Sharing out the kinetic energy in H₆⁵⁺ as a flat double fork

Nucleus 1 (charge 1) is at (0,0,0.6); nucleus 2 (charge 1) is at (0,0,−0.6); nuclei 3,4 (charge 1) are at height z = 1.32, 0.6 from the z axis, at azimuths 0° and 180°; nuclei 5,6 (charge 1) are at height z = −1.32, 0.6 from the z axis, at azimuths 0° and 180°. They are held fixed. An electron in ℝ³, at distances r₁, …, r₆ from them, has H = −½Δ − 1/r₁ − … − 1/r₆ in atomic units. How well do fragments of fewer than 6 nuclei bound its ground energy E from below?

Bounds are rounded outwards (lower ones down, upper ones up). Gaps, and the percentages of them closed, come from the printed bounds.

The point group D₂h makes the sites within {1,2} and {3–6} equivalent. The distances are
site | to 1 | to 2 | to 3 | to 4 | to 5 | to 6
1 | 0 | 1.2 | 0.937 | 0.937 | 2.01 | 2.01
3 | 0.937 | 2.01 | 0 | 1.2 | 2.64 | 2.90

If H is an average of Hamiltonians with charges on fewer sites, E is at least the average of their ground energies, since H's ground state is a trial state for each of these fragments. If each fragment's weight is shared among its images under D₂h, it's enough to match the total charges 2 on {1,2} and 4 on {3–6}. Single atoms do best with charge 6 each and the weights 1/3 and 2/3, which gives E ≥ −18. For more sites, a search with linear programs picks weights, and charges in steps of 0.5. Beyond pairs it skips some sets of sites, favouring the most spread out. Pairs are certified in spheroidal coordinates, larger fragments by Birman–Schwinger.

With nearest-neighbour pairs:
−½Δ − 2/r₁ − 4/r₃ (sites 0.937 apart) ≥ −10.196, weight 1
Its images average to H, so E ≥ −10.196.

With all pairs:
−½Δ − 3/r₁ − 3/r₅ (sites 2.01 apart) ≥ −6.097, weight 2/3
−½Δ − 3/r₃ − 3/r₆ (sites 2.90 apart) ≥ −5.549, weight 1/3
The charges add up: (2/3)(3) = 2 on {1,2}; (2/3)(3) + (1/3)(6) = 4 on {3–6}. So E ≥ −(2/3)(6.097) − (1/3)(5.549) ≥ −5.915.

With triples:
−½Δ − 2/r₁ − 1.5/r₅ − 1.5/r₆ (sites 2.01, 2.01, 1.2 apart) ≥ −3.792, weight 1/6
−½Δ − 2.5/r₁ − 2/r₅ − 2/r₆ ≥ −5.455, weight 2/3
−½Δ − 1.5/r₃ − 1.5/r₄ − 2/r₅ (sites 1.2, 2.64, 2.90 apart) ≥ −3.368, weight 1/6
The charges add up: (1/6)(2) + (2/3)(2.5) = 2 on {1,2}; (1/6)(3) + (2/3)(4) + (1/6)(5) = 4 on {3–6}. So E ≥ −(1/6)(3.792) − (2/3)(5.455) − (1/6)(3.368) ≥ −4.830.

With quadruples:
−½Δ − 1.5/r₁ − 1.5/r₂ − 1.5/r₃ − 1.5/r₆ (sites 1.2, 0.937, 2.01, 2.01, 0.937, 2.90 apart) ≥ −4.873, weight 1/3
−½Δ − 1.5/r₁ − 1.5/r₃ − 1.5/r₅ − 1.5/r₆ (sites 0.937, 2.01, 2.01, 2.64, 2.90, 1.2 apart) ≥ −4.285, weight 2/3
The charges add up: (1/3)(3) + (2/3)(1.5) = 2 on {1,2}; (1/3)(3) + (2/3)(4.5) = 4 on {3–6}. So E ≥ −(1/3)(4.873) − (2/3)(4.285) ≥ −4.481.

All 6 nuclei together, with 16 Sturmian shells each, give −4.2565 ≤ E ≤ −4.2541 in 1.6 s. Gaps are measured from −4.2541.
fragments | site sets tried | lower | gap/(−E) | previous gap closed | added time
atoms | 2 | −18 | 323% | – | –
nearest-neighbour pairs | 1 | −10.196 | 140% | 57% | 0.1 s
all pairs | 6 | −5.915 | 39% | 72% | 0.2 s
triples | 5 | −4.830 | 14% | 65% | 7.2 s
quadruples | 6 | −4.481 | 5.3% | 61% | 10 s

By weight, the chosen pairs are 2.31 apart, against 1.76 over all 15 pairs. Searching again without one pair and its equivalents takes −5.915 to −6.206 for {1,5} and −5.952 for {3,6}. The pair bound lets each fragment choose its own state, with these uncertified moments:
state | ⟨−½Δ⟩ | ⟨1/r⟩ at 1,2 | ⟨1/r⟩ at 3–6
{1,5}, charges 3, 3 | 4.13 | 1.71 | 1.71
{3,6}, charges 3, 3 | 4.42 | – | 1.66
all 6 | 1.2 | 1.20 | 0.768
On average they pay 4.23 of kinetic energy for 10.1 of attraction, where the real state pays 1.2 for 5.5.

The nuclei repel by at least 10.20, so the −10.196 from nearest-neighbour pairs, unlike the atoms' bound, puts this geometry above −0.5, the energy of hydrogen and 5 distant bare nuclei.